Band minimum with Rashba spin–orbit coupling, in a rectangular lattice with plane group pm

A spin-½ particle in the infinite plane has H = p² + 0.5 p₁σy − 0.5 p₂σx + V, where p₁ and p₂ are the components of −i∇ along ∇x and across it (on the side of ∇y), and

V = −0.2 C₁ + 0.2 C₂ + 0.2 C₃
C₁ = cos y
C₂ = sin y
C₃ = cos x sin y

The coordinates are the phases bᵢ·r of the cell's reciprocal basis, so ∇² = ∂x² + 0.75∂y², with energies in units of ħ²b₁²/2m. Reciprocal vectors G = (h, j) have integer entries, and |G|² = h² + 0.75j². Bound its least energy E₁ over all Bloch vectors.

Bounds are rounded outwards (lower ones down, upper ones up), and squared distances are rounded up. Percentages come from the printed numbers.

Term by term V ≥ −(0.2×1 + 0.2×1 + 0.2×1) = −0.6, and subdividing the cell proves V ≥ v = −0.448. First bound E₀, the least energy of p² + V, whose eigenfunction is positive and so fully symmetric.

function | t = p² | mean square
f₁ = 1 | 0 | 1
f₂ = cos y | 0.75 | 1/2
f₃ = sin y | 0.75 | 1/2
f₄ = cos x sin y | 1.75 | 1/4
f₅ = cos 2y | 3 | 1/2
f₆ = sin 2y | 3 | 1/2
f₇ = cos x sin 2y | 4 | 1/4

C₁f₁ = f₂
C₂f₁ = f₃
C₃f₁ = f₄
Vf₁ = −0.2 f₂ + 0.2 f₃ + 0.2 f₄
C₁f₂ = (1/2) f₁ + (1/2) f₅
C₂f₂ = (1/2) f₆
C₃f₂ = (1/2) f₇
Vf₂ = −0.1 f₁ − 0.1 f₅ + 0.1 f₆ + 0.1 f₇

Orthogonal to f₁ and f₂, p² + V ≥ t + v ≥ 0.75 − 0.448 = 0.302. So E = −0.084 is a lower bound if the Schur complement of p² + V − E on f₁ and f₂ is nonnegative. Each other function lowers that by at most the product of its couplings over t + v − E, which leaves [[a, b], [b, c]], with
a = 0.084 − 0.02/0.386 − 0.01/1.386 ≥ 0.0249
c = 0.417 − 0.01/2.636 − 0.0025/3.636 ≥ 0.4125
b = −0.1
As a > 0 and ac ≥ b², E₀ ≥ −0.084. From above, f₁ + u f₂ has energy (−0.2 u + 0.375 u²)/(1 + 0.5 u²), and u = 0.26 gives E₀ ≤ −0.025. More functions give −0.05637 ≤ E₀ ≤ −0.05636.

Without V the least energy is min [p² − 0.5 |p|] = −0.0625, so E₁ ≥ −0.5105. Multiplying the minimizing spinor plane wave by that eigenfunction gives E₁ ≤ E₀ − 0.0625 ≤ −0.1188. Completing squares, H = (p₁ + 0.25σy)² + (p₂ − 0.25σx)² − 0.125 + V. A gauge field, even a matrix one, can't bring the kinetic energy below that of the spinor's modulus, so this diamagnetic inequality gives E₁ ≥ E₀ − 0.125 ≥ −0.1814. Or give a share s of p² to the spin terms and the rest to V, and add the two parts' least energies. These rows include the best of s = 0.1, 0.2, …, 0.9:

s | spin part ≥ | lattice part ≥ | E₁ ≥
0.4 | −0.1563 | −0.0879 | −0.2442
0.6 | −0.1042 | −0.1197 | −0.2239
0.8 | −0.0782 | −0.1821 | −0.2603

V's symmetries, with the spin turned to match, and time reversal leave 1/4 of the zone, a quadrilateral with corners Γ = (0, 0), Y = (0, 1/2), X = (1/2, 0) and S = (1/2, 1/2). Keep 82 spinor waves, and use H ≥ p² − 0.5 |p| − 0.448 on the rest, with |p| ≥ |G| − max |k|, in a Schur complement at energy 0.5, to get a lower matrix. Cut the domain into cells, and let μ be the lower matrix's least eigenvalue at k, which is at most the lowest band there. For any point c, μ − |k − c|² is concave in k, so its least value at the corners bounds the whole cell. With rounded entries, eight triangles give E₁ ≥ −0.1436:

corners | μ there | c | squared distance to c | least difference
Γ, (0, 1/4), (1/4, 1/4) | −0.0764, −0.1188, −0.1288 | (0.14, 0.24) | 0.0628, 0.0197, 0.0122 | −0.1410
Γ, (1/4, 0), (1/4, 1/4) | −0.0764, −0.1327, −0.1288 | (0.24, 0.11) | 0.0667, 0.0092, 0.0148 | −0.1436
(0, 1/4), Y, (1/8, 3/8) | −0.1188, −0.0954, −0.1235 | (0.07, 0.32) | 0.0086, 0.0292, 0.0053 | −0.1288
(0, 1/4), (1/8, 3/8), (1/4, 1/4) | −0.1188, −0.1235, −0.1288 | (0.14, 0.25) | 0.0196, 0.0120, 0.0121 | −0.1409
(1/4, 0), X, (1/4, 1/4) | −0.1327, −0.0686, −0.1288 | (0.25, 0.11) | 0.0091, 0.0716, 0.0147 | −0.1435
(1/4, 1/4), Y, (1/4, 1/2) | −0.1288, −0.0954, −0.1158 | (0.17, 0.34) | 0.0125, 0.0481, 0.0256 | −0.1435
(1/4, 1/4), (1/4, 1/2), S | −0.1288, −0.1158, −0.0332 | (0.25, 0.34) | 0.0061, 0.0192, 0.0817 | −0.1350
(1/4, 1/4), X, S | −0.1288, −0.0686, −0.0332 | (0.31, 0.2) | 0.0055, 0.0661, 0.1036 | −0.1368

Ritz's value at about (0.242, 0), found by the bisection below, gives E₁ ≤ −0.132732. The slack is the distance to the best upper bound, as a share of E₀ − E₁ ≈ 0.0764. Now bisect the worst cell repeatedly, each half keeping its parent's bound if that is better. Here the corner values and distances aren't rounded.

method | E₁ ≥ | slack | time
diamagnetic | −0.1814 | 64% | –
sharing, s = 0.6 | −0.2239 | 119% | –
two triangles | −0.1686 | 47% | 12 ms
eight triangles | −0.1427 | 13% | 67 ms
30 triangles | −0.13367 | 1.2% | 0.3 s
120 triangles | −0.132739 | 0.0092% | 1.1 s

So −0.132739 ≤ E₁ ≤ −0.132732. At Γ the band is at least −0.0764, so the minimum isn't there. The spin terms gain between 1.22 and 1.23 times what they do without V. At other couplings:

spin–orbit terms times | E₀ − E₁ | without V | a near-best k
0.5 | [0.0192, 0.0193] | 0.0156 | (0.12, 0)
1 | [0.0763, 0.0764] | 0.0625 | (0.24, 0)
1.5 | [0.1822, 0.1823] | 0.1406 | (0.27, 0.50)